Order of two Bloch levels at Γ in a hexagonal lattice with space group P6/mmm

A particle in the infinite continuum has H = −∇² + V, with

V = −0.3 C₁ − 0.3 C₂
C₁ = cos 2z
C₂ = [cos x + cos y + cos(x − y)] cos z

The coordinates are the phases bᵢ·r of the cell's reciprocal basis, so ∇² = ∂x² + ∂x∂y + ∂y² + 0.25∂z², with energies in units of ħ²b₁²/2m. Reciprocal vectors G = (h, j, l) have integer entries, and |G|² = h² + hj + j² + 0.25l².

At Bloch vector k = (0, 0, 0), sector A is even under (x, y, z) → (x, y, −z), and odd under (−y, −x, z) and (y, x, z). Sector B is even under (x, y, −z) and (−y, −x, z), and odd under (−x, −x + y, z). Bound their lowest levels, E_A and E_B, and Δ = E_B − E_A.

Bounds are rounded outwards (lower ones down, upper ones up). Percentages and bounds on Δ come from the printed numbers.

Term by term, V ≥ v = −(0.3×1 + 0.3×3) = −1.2.

Sector A has symmetrized waves of kinetic energy 1, 1.25, 2, …, of which ten are needed.

function | kinetic energy t | mean square
f₁ = cos x − cos y | 1 | 1
f₂ = cos x cos z − cos y cos z | 1.25 | 1/2
f₃ = cos x cos 2z − cos y cos 2z | 2 | 1/2
f₄ = cos(2x − y) − cos(x − 2y) | 3 | 1
f₅ = cos(2x − y) cos z − cos(x − 2y) cos z | 3.25 | 1/2
f₆ = cos x cos 3z − cos y cos 3z | 3.25 | 1/2
f₇ = cos 2x − cos 2y | 4 | 1
f₈ = cos(2x − y) cos 2z − cos(x − 2y) cos 2z | 4 | 1/2
f₉ = cos 2x cos z − cos 2y cos z | 4.25 | 1/2
f₁₀ = cos 2x cos 2z − cos 2y cos 2z | 5 | 1/2

C₁f₁ = f₃
C₂f₁ = −(1/2) f₂ + (1/2) f₅ + (1/2) f₉
Vf₁ = 0.15 f₂ − 0.3 f₃ − 0.15 f₅ − 0.15 f₉
C₁f₂ = (1/2) f₂ + (1/2) f₆
C₂f₂ = −(1/4) f₁ − (1/4) f₃ + (1/4) f₄ + (1/4) f₇ + (1/4) f₈ + (1/4) f₁₀
Vf₂ = 0.075 f₁ − 0.15 f₂ + 0.075 f₃ − 0.075 f₄ − 0.15 f₆ − 0.075 f₇ − 0.075 f₈ − 0.075 f₁₀

So f₁ has energy θ = 1, and squared couplings (after normalization) w₂ = 0.15²/2 = 0.01125, w₃ = 0.3²/2 = 0.045, w₅ = 0.15²/2 = 0.01125 and w₉ = 0.15²/2 = 0.01125. Orthogonal to f₁ and f₂, H ≥ t + v ≥ 2 − 1.2 = 0.8. So E = 0.628 is a lower bound if the Schur complement of H − E on f₁ and f₂ is nonnegative. Each other function lowers that by at most the product of its couplings over t + v − E, which leaves [[a, b], [b, c]], with
a = 0.372 − 0.045/0.172 − 0.01125/1.422 − 0.01125/2.422 ≥ 0.0978
c = 0.236 − 0.0028125/0.172 − 0.005625/1.172 − 0.01125/1.422 − 0.0084375/2.172 − 0.0028125/3.172 ≥ 0.2021
|b| = |0.075 + 0.01125/0.172| ≤ 0.1405
As a > 0 and ac ≥ b², E_A ≥ 0.628. From above, f₁ + u f₂ has energy (1 + 0.15 u + 0.55 u²)/(1 + 0.5 u²), and u = −0.9 gives E_A ≤ 0.933.

Sector B starts at t = 1, 1.25, 2, …, of which seven are needed.

function | t | mean square
g₁ = sin x − sin y − sin(x − y) | 1 | 3/2
g₂ = [sin x − sin y − sin(x − y)] cos z | 1.25 | 3/4
g₃ = [sin x − sin y − sin(x − y)] cos 2z | 2 | 3/4
g₄ = [sin x − sin y − sin(x − y)] cos 3z | 3.25 | 3/4
g₅ = sin 2x − sin 2y − sin(2x − 2y) | 4 | 3/2
g₆ = [sin 2x − sin 2y − sin(2x − 2y)] cos z | 4.25 | 3/4
g₇ = [sin 2x − sin 2y − sin(2x − 2y)] cos 2z | 5 | 3/4

C₁g₁ = g₃
C₂g₁ = −g₂ + (1/2) g₆
Vg₁ = 0.3 g₂ − 0.3 g₃ − 0.15 g₆
C₁g₂ = (1/2) g₂ + (1/2) g₄
C₂g₂ = −(1/2) g₁ − (1/2) g₃ + (1/4) g₅ + (1/4) g₇
Vg₂ = 0.15 g₁ − 0.15 g₂ + 0.15 g₃ − 0.15 g₄ − 0.075 g₅ − 0.075 g₇

Here θ = 1, and w₂ = 0.3²/2 = 0.045, w₃ = 0.3²/2 = 0.045 and w₆ = 0.15²/2 = 0.01125. Keeping g₁ and g₂, with E = 0.55 below 2 − 1.2:
a = 0.45 − 0.045/0.25 − 0.01125/2.5 ≥ 0.2655
c = 0.275 − 0.01125/0.25 − 0.01125/1.5 − 0.005625/2.25 − 0.0028125/3.25 ≥ 0.2191
|b| = |0.15 + 0.0225/0.25| ≤ 0.24
As a > 0 and ac ≥ b², E_B ≥ 0.55. From above, g₁ + u g₂ has energy (1 + 0.3 u + 0.55 u²)/(1 + 0.5 u²), and u = −1.1 gives E_B ≤ 0.833.

So far −0.383 ≤ Δ ≤ 0.205, which leaves the order open. Now let P project on a sector's n functions of least kinetic energy, listed above or not. Ritz's upper bound ignores the rest. Schur's lower bound keeps the couplings to them, but lowers V to −1.2 among them. Aronszajn's lowers W = V + 1.2 ≥ 0 to WP(PWP)⁻¹PW, and also bounds the second level, which Temple's inequality needs.

sector | n | Ritz (upper) | Schur | Aronszajn | Temple | (upper − best lower)/splitting | time
A | 1 | 1.00 | 0.03 | 0.04 | no bound | 886% | 4 ms
A | 3 | 0.890 | 0.861 | 0.862 | 0.721 | 26% | 3 ms
A | 8 | 0.8780 | 0.8722 | 0.8723 | 0.8270 | 5.3% | 4 ms
A | 21 | 0.874024 | 0.874004 | 0.874004 | 0.873584 | 0.018% | 5 ms
A | 47 | 0.87400766 | 0.87400763 | 0.87400763 | 0.87400677 | 2.8×10⁻⁵% | 8 ms
B | 1 | 1.00 | 0.00 | 0.04 | no bound | 886% | 4 ms
B | 3 | 0.778 | 0.757 | 0.758 | 0.709 | 18% | 4 ms
B | 8 | 0.76580 | 0.76565 | 0.76565 | 0.76449 | 0.14% | 4 ms
B | 19 | 0.76568551 | 0.76568513 | 0.76568513 | 0.76567875 | 0.00035% | 5 ms

Hence −0.10832253 ≤ Δ ≤ −0.10832212, and B is lower. Among all the levels at this k (uncertified), E_A is shared by bands 8 and 9 and E_B is band 4.

First-order perturbation theory gives Δ = 0, missing the splitting. Second order gives 1 − 0.01125/0.25 − 0.045/1 − 0.01125/2.25 − 0.01125/3.25 ≈ 0.9015 for A, which is provably too high, by about 25% of |Δ|. For B it gives 1 − 0.045/0.25 − 0.045/1 − 0.01125/3.25 ≈ 0.7715, which is provably too high, by about 5.4% of |Δ|.

Against E_B ≈ 0.7656852 (from a more precise calculation), at n = 8 the Ritz value, 0.7657959, is 0.0001107 too high and the Schur bound, 0.7656574, is 0.0000278 too low. The omitted part of the state has mean kinetic energy 6.6 and mean potential −0.1 (uncertified), where the bound assumes −1.2. Giving every omitted function the least of their kinetic energies, 6.25, makes the Schur bound 0.7656464, which multiplies its error by 1.4.